An electron and a repulsive charge in a spherical cavity: local-energy bounds

In effective atomic units, H = −½∇² + 1/r acts in the 3D continuum region r < 6, with ψ = 0 at r = 6. Bound E, the lowest level with ℓ = 0, from both sides. Levels are counted within that sector.

Bounds, including intermediate ones, are rounded outwards (lower ones down, upper ones up). Gaps and shortfalls come from the printed numbers.

Since 1/r ≥ 1/6, and the lowest level without it is at least 0.137, E ≥ 0.3036.

Put r = 6x and write the radial function as f(x). On 0 < x < 1,
  Hf = [−x f″ − 2f′ + 12f]/(72x).
The boundary condition is f(1) = 0. If f > 0 inside, E lies between the extremes of the local energy e = Hf/f (Barta). For e to stay finite, f needs f′(0) = 6f(0) (the cusp) and f″(1) = −2f′(1).

For f = a₀ + a₁x + a₂x² + a₃x³ that means 6a₀ − a₁ = 0, a₀ + a₁ + a₂ + a₃ = 0 and a₁ + 3a₂ + 6a₃ = 0, so f = 1 + 6x − 12x² + 5x³ = (1 − x)(1 + 7x − 5x²). Then e = (12 − 5x)/(6 + 42x − 30x²), which is least near x = 0.92 and greatest at x = 0, so 0.38 ≤ E ≤ 2.

Degree 4 allows:
  f = (1 − x)(1 + 7x + 11x² − 12x³) = 1 + 6x + 4x² − 23x³ + 12x⁴,
  f′ = 6 + 8x − 69x² + 48x³,
  f″ = 8 − 138x + 144x²,
  72x·Hf = 48x + 324x² − 516x³ + 144x⁴,
  e = (4 + 31x − 12x²)/(6 + 42x + 66x² − 72x³).
Expand both polynomials in x^j(1 − x)^(3 − j):
j | numerator | denominator | ratio
0 | 4 | 6 | 0.667
1 | 43 | 60 | 0.717
2 | 62 | 168 | 0.369
3 | 23 | 42 | 0.548
The denominators are positive, so f has no other zero and e is a weighted mean of the ratios. Rows 2 and 1 prove 0.369 ≤ E ≤ 0.717. Subdivision sharpens that to 0.460 ≤ E ≤ 0.673, with e least near x = 0.68.

Degree 8 does better:
  f = (1 − x)(1 + 7x + 13x² + 3x³ − 15x⁴ − 11x⁵ + 13x⁶ − 2x⁷) = 1 + 6x + 6x² − 10x³ − 18x⁴ + 4x⁵ + 24x⁶ − 15x⁷ + 2x⁸,
  f′ = 6 + 12x − 30x² − 72x³ + 20x⁴ + 144x⁵ − 105x⁶ + 16x⁷,
  f″ = 12 − 60x − 216x² + 80x³ + 720x⁴ − 630x⁵ + 112x⁶,
  72x·Hf = 36x + 192x² + 240x³ − 336x⁴ − 960x⁵ + 1128x⁶ − 324x⁷ + 24x⁸,
  e = (3 + 19x + 39x² + 11x³ − 69x⁴ + 25x⁵ − 2x⁶)/(6 + 42x + 78x² + 18x³ − 90x⁴ − 66x⁵ + 78x⁶ − 12x⁷).
Expand both polynomials in x^j(1 − x)^(7 − j):
j | numerator | denominator | ratio
0 | 3 | 6 | 0.5000
1 | 40 | 84 | 0.4762
2 | 216 | 456 | 0.4737
3 | 596 | 1248 | 0.4776
4 | 850 | 1812 | 0.4691
5 | 622 | 1308 | 0.4755
6 | 215 | 432 | 0.4977
7 | 26 | 54 | 0.4815
Rows 4 and 0, rounded outwards, prove 0.4690 ≤ E ≤ 0.5000.

The next level in the sector is Δ ≈ 0.535 higher. Polynomials fitted to flatten e about a numerical solution's energy, checked exactly, give:
degree | lower | upper | gap/Δ | seconds
5 | 0.41 | 0.57 | 0.30 | 0.007
7 | 0.4759 | 0.4824 | 0.012 | 0.01
9 | 0.47885 | 0.47902 | 3.2e-4 | 0.01
11 | 0.4789305 | 0.4789335 | 5.6e-6 | 0.02
14 | 0.4789320108 | 0.4789320158 | 9.3e-9 | 0.03

At E ≈ 0.4789 the eigenfunction's series begins 1 + 6x + 6.25x² − 11.0x³ − 17.4x⁴ + 5.68x⁵, and f begins 1 + 6x + 6x² − 10x³ − 18x⁴ + 4x⁵. The printed f of degree 8 has ⟨r⟩ ≈ 3.626, against 3.615 for the eigenfunction (both uncertified). Its bounds are 0.058 Δ apart, while its mean energy is only 4.0e-5 Δ above E (from unrounded values). The comparison bound falls short of the best upper bound by 0.33 Δ (potential's minimum).

The sector's lowest level of H + gr² is concave in g, with slope ⟨r²⟩. Local-energy bounds put it above 0.4803274 at g = 0.0001, above 0.4775350 at g = −0.0001 and below 0.4789321 at g = 0. The two chords give 13.953 ≤ ⟨r²⟩ ≤ 13.971.